Young-diagram inequalities for the SU(4) chain of linked isosceles triangles

For each n ∈ ℤ, the sites aₙ, bₙ and cₙ have four states (colours), P swaps two sites, and

H = Σₙ [4 [P(aₙ, bₙ) + P(bₙ, cₙ)] + 8 P(aₙ, cₙ) − P(cₙ, aₙ₊₁)].

Bound the ground-state energy per cell, e, in exact rationals.

Bounds and percentage ranges are rounded outwards (lower ends down, upper ends up), but values after ≈ are rounded to the nearest. The gap and percentages come from the printed bounds.

Averaged over n, let x = ⟨P(aₙ, bₙ) + P(bₙ, cₙ)⟩/2, y = ⟨P(aₙ, cₙ)⟩ and z = ⟨P(cₙ, aₙ₊₁)⟩, so that e = 8x + 8y − z. A block here is two groups of sites, with one coupling inside each and one between them. The sum P(A) of all swaps in a group equals Σ(column − row) over the boxes of its Young diagram, which has at most four rows and is written by row lengths. The swaps across are P(A; B) = P(A ∪ B) − P(A) − P(B), and α⊗β → γ gives the diagrams of A, B and A ∪ B. A block's lowest level, averaged over its images under the lattice's symmetries, is a linear inequality on the means, and a linear program combines these.

Single bonds give x ≥ −1, y ≥ −1 and z ≤ 1, so e ≥ −8 − 8 − 1 = −17. Such blocks of three, four, five or six gain nothing in x, y and z alone.

All two-group blocks of up to six among seven consecutive sites (ordered a₁, b₁, c₁, a₂, …), with 12 unknowns, stay at −17.

From above, take products of antisymmetrized blocks. A swap is −1 inside one, and between blocks its mean is the chance of equal colours. Periods of 1, 2, 3 and 4 cells were searched.
- Single sites, repeated every two cells: give colour 1 to a₁, c₂, colour 2 to b₁, b₂ and colour 3 to c₁, a₂. Then x = 0, y = 0 and z = 1, so e ≤ −1.
- Pairs, repeated every cell: antisymmetrize a₁c₁ in colours {1, 2}; give colour 3 to b₁. Then x = 0, y = −1 and z = 1/2, so e ≤ −17/2 = −8.5.
- Up to four sites, repeated every cell: antisymmetrize a₁b₁c₁ in colours {1, 2, 3}. Then x = −1, y = −1 and z = 1/3, so e ≤ −49/3 ≈ −16.3333.

Numerically, weighted clusters of 8 sites certify e ≥ −16.35833 (2 s for the best cluster tried), and a matrix-product state of bond dimension 32 certifies e ≤ −16.35806 (3 s). The gap between the rational bounds −17 and −49/3 is 0.667, about 3.3% of the best upper bound's depth below the infinite-temperature energy of 3.75. By the numerical bounds, the rational lower bound's own error is 96 to 97% of that gap.

The matrix-product state has x = −0.999, y = −0.998 and z = 0.382 (uncertified). Its excess over −17 is the sum of each inequality's slack times its multiplier:

inequality | slack | multiplier | product
x ≥ −1 | 0.001 | 8 | 0.008
y ≥ −1 | 0.002 | 8 | 0.016
z ≤ 1 | 0.618 | 1 | 0.618

These products, from the rounded means, add up to 0.642.